Inner projections for two particles on a sphere, with van der Waals repulsion

Two spin-½ fermions on the surface of a sphere in ℝ³ have H = −½(∇₁² + ∇₂²) + V, with V = 5/r⁶ along the chord r, for unit radius. E is the lowest level of symmetry ¹Fᵉ, whose states are functions of r times (ζ₁z₂ − ζ₂z₁)(ζ₁² − ζ₂²), with ζ = x + iy.

Bounds are rounded outwards (lower ones down, upper ones up). Gaps come from the printed numbers.

Write the state as f(r) times the free state with orbital momenta 1 and 3. On f, H = 7 + K + V, and means ⟨…⟩ have the weight r⁵(4 − r²)² on [0, 2]. Here Krᵏ = ¼k(k + 10) rᵏ − k(k + 4) rᵏ⁻², so Kr = −5/r + (11/4)r and Kr² = −12 + 6r². Its levels are 0, 6, 14, … ⟨Krᵏ⟩ = 0 and ⟨r⟩ = 320/231 give ⟨r⁻¹⟩ = 16/21, ⟨r²⟩ = 2, ⟨r³⟩ = 1280/429, ⟨r⁴⟩ = 32/7, ⟨r⁵⟩ = 1024/143, ⟨r⁶⟩ = 80/7, ⟨r⁷⟩ = 4096/221, ⟨r⁸⟩ = 640/21, ⟨r⁹⟩ = 16384/323 and ⟨r¹⁰⟩ = 256/3.

Schwarz's inequality gives V ≥ |g⟩⟨g|/⟨g²/V⟩ for any g. Choosing g = (K − ε)f makes this weaker repulsion solvable: it lifts as many of K's levels above ε as the quadratic form G = ⟨fg⟩ + ⟨g²/V⟩ has negative directions. Try f = 1, with Kf = 0 and 1/V = r⁶/5:
⟨r⁶f²⟩ = ⟨r⁶⟩ = 80/7.
So G = (16/7)ε² − ε, negative from 0 to 0.438. Hence E − 7 ≥ 0.437.

At ε = 1.274, one level must be lifted:
f = 1 − 2.1r + 0.38r²
g = 10.5/r − 5.834 − 3.0996r + 1.79588r²
⟨fg⟩ ≈ ⟨10.5/r − 27.884 + 13.1418r + 6.08812r² − 4.949196r³ + 0.6824344r⁴⟩ ≈ −1.1498
⟨g²/V⟩ ≈ ⟨22.05r⁴ − 24.5028r⁵ − 6.211209r⁶ + 14.77592r⁷ − 2.269362r⁸ − 2.226604r⁹ + 0.645037r¹⁰⟩ ≈ 1.1485.
G ≈ −0.0013 < 0, so E − 7 ≥ 1.274. Bazley's projection on 1, 2, 4, 8 and 16 of K's eigenfunctions gives 0.437, 0.917, 1.271, 1.2903 and 1.292710.

Building f from the first n of 1, r, r², …, with Rayleigh–Ritz in r, r², r³, …, encloses E − 7. Gaps are relative to V's shift of this level, about 1.29.
n | lower | upper | gap | time
2 | 1.11 | 1.43 | 25% | 9 ms
3 | 1.274 | 1.318 | 3.4% | 10 ms
4 | 1.277 | 1.317 | 3.1% | 10 ms
6 | 1.2912 | 1.2952 | 0.31% | 20 ms
8 | 1.2920 | 1.2933 | 0.10% | 40 ms
12 | 1.292708 | 1.292762 | 0.0042% | 70 ms
16 | 1.2927315 | 1.2927359 | 0.00034% | 0.12 s
24 | 1.292732549 | 1.292732579 | 2.3×10⁻⁶% | 0.25 s
So 8.292732549 ≤ E ≤ 8.292732579.